The mass polarization in the lowest ¹P° level of Ar¹⁴⁺, from bounds on energies

Ar¹⁴⁺ has four electrons around a clamped point nucleus of charge Z = 18. In the continuum, H = Σᵢ(pᵢ²/2 − 18/rᵢ) + Σᵢ<ⱼ 1/rᵢⱼ hartree. The sector ¹P° has spin 0, L = 1 and odd parity, with multiplets at E₁ ≤ E₂ ≤ …. Enclose the mean of A = Σᵢ<ⱼ pᵢ·pⱼ in the exact state at E₁.

Bounds, including those on the percentage change in the shift, are rounded outwards (lower ones down, upper ones up). Widths and that change come from the printed bounds.

Let E(s) be the lowest ¹P° level of H + sA. Using the exact state as a trial function for it gives E(s) ≤ E₁ + s⟨A⟩. So an upper bound on E₁ and a lower bound on E(s) confine ⟨A⟩, from below if s > 0 and from above if s < 0. With 320 Gaussians exp(−Σ aᵢⱼ rᵢ·rⱼ) times one component of a vector u, with u linear in the rᵢ, projected on ¹P°, E₁ ≤ −375.84653. That state has ⟨A⟩ = −16.41, which isn't a bound. A separate calculation gives E₁ ≥ −375.849 and E₂ ≥ −359.734.

With T the kinetic energy, (Σpᵢ)² ≥ 0 gives A ≥ −T, and Σ(pᵢ − pⱼ)² ≥ 0 gives A ≤ 3T. The virial theorem has ⟨T⟩ = −E₁, so for free −375.849 ≤ ⟨A⟩ ≤ 1127.547.

Temple's inequality for H + sA needs a lower bound ρ on its second level. The kinetic energy T + sA is at least (1 − s)T for s > 0, and (1 − 3|s|)T for s < 0. By dilation, −359.734 divided by the same factor will do. It sinks to −375.84653 at s = 0.043 and s = −0.014, which limits the steps. We reoptimize the Gaussians for each s, and use the form of the inequality that weights the residual by inverse kinetic energy, in ball arithmetic. The sixth column is the width of E(s)'s enclosure divided by the size of s.
s | ρ | E(s) ≤ | E(s) ≥ | ⟨A⟩ | width per step | seconds
−0.005 | −365.213 | −375.76833 | −375.77449 | ≤ −14.40 | 1.2 | 190
−0.002 | −361.906 | −375.81433 | −375.81899 | ≤ −13.77 | 2.3 | 200
−0.0005 | −360.275 | −375.83837 | −375.84253 | ≤ −8.00 | 8.3 | 190
0.0005 | −359.914 | −375.85478 | −375.85884 | ≥ −24.62 | 8.1 | 190
0.002 | −360.455 | −375.87997 | −375.88425 | ≥ −18.86 | 2.1 | 190
0.005 | −361.542 | −375.93243 | −375.93713 | ≥ −18.12 | 0.94 | 190

The best steps are 0.005 and −0.005, so −18.12 ≤ ⟨A⟩ ≤ −14.40, a width of 0.99% of the kinetic energy. At s = 0 the same inequality gives E₁ ≥ −375.85069, a width of only 0.0042. The upper bounds at s = 0 and ±0.005 bend as −150s², so a step costs about 150|s| + 0.0042/|s|. That is least at |s| = 0.0053, where the two sides add up to 3.2, against the actual 3.7.

To first order a nucleus of mass M shifts the level by ⟨(Σpᵢ)²⟩/2M = (−E₁ + ⟨A⟩)/M. With −375.849 ≤ E₁ ≤ −375.84653, the numerator lies in [357.7, 361.5]. In this level, 1s²2s2p at large Z, the momenta are proved to be opposed on average, which takes 3.83 to 4.83% from the shift that reduced masses alone would give.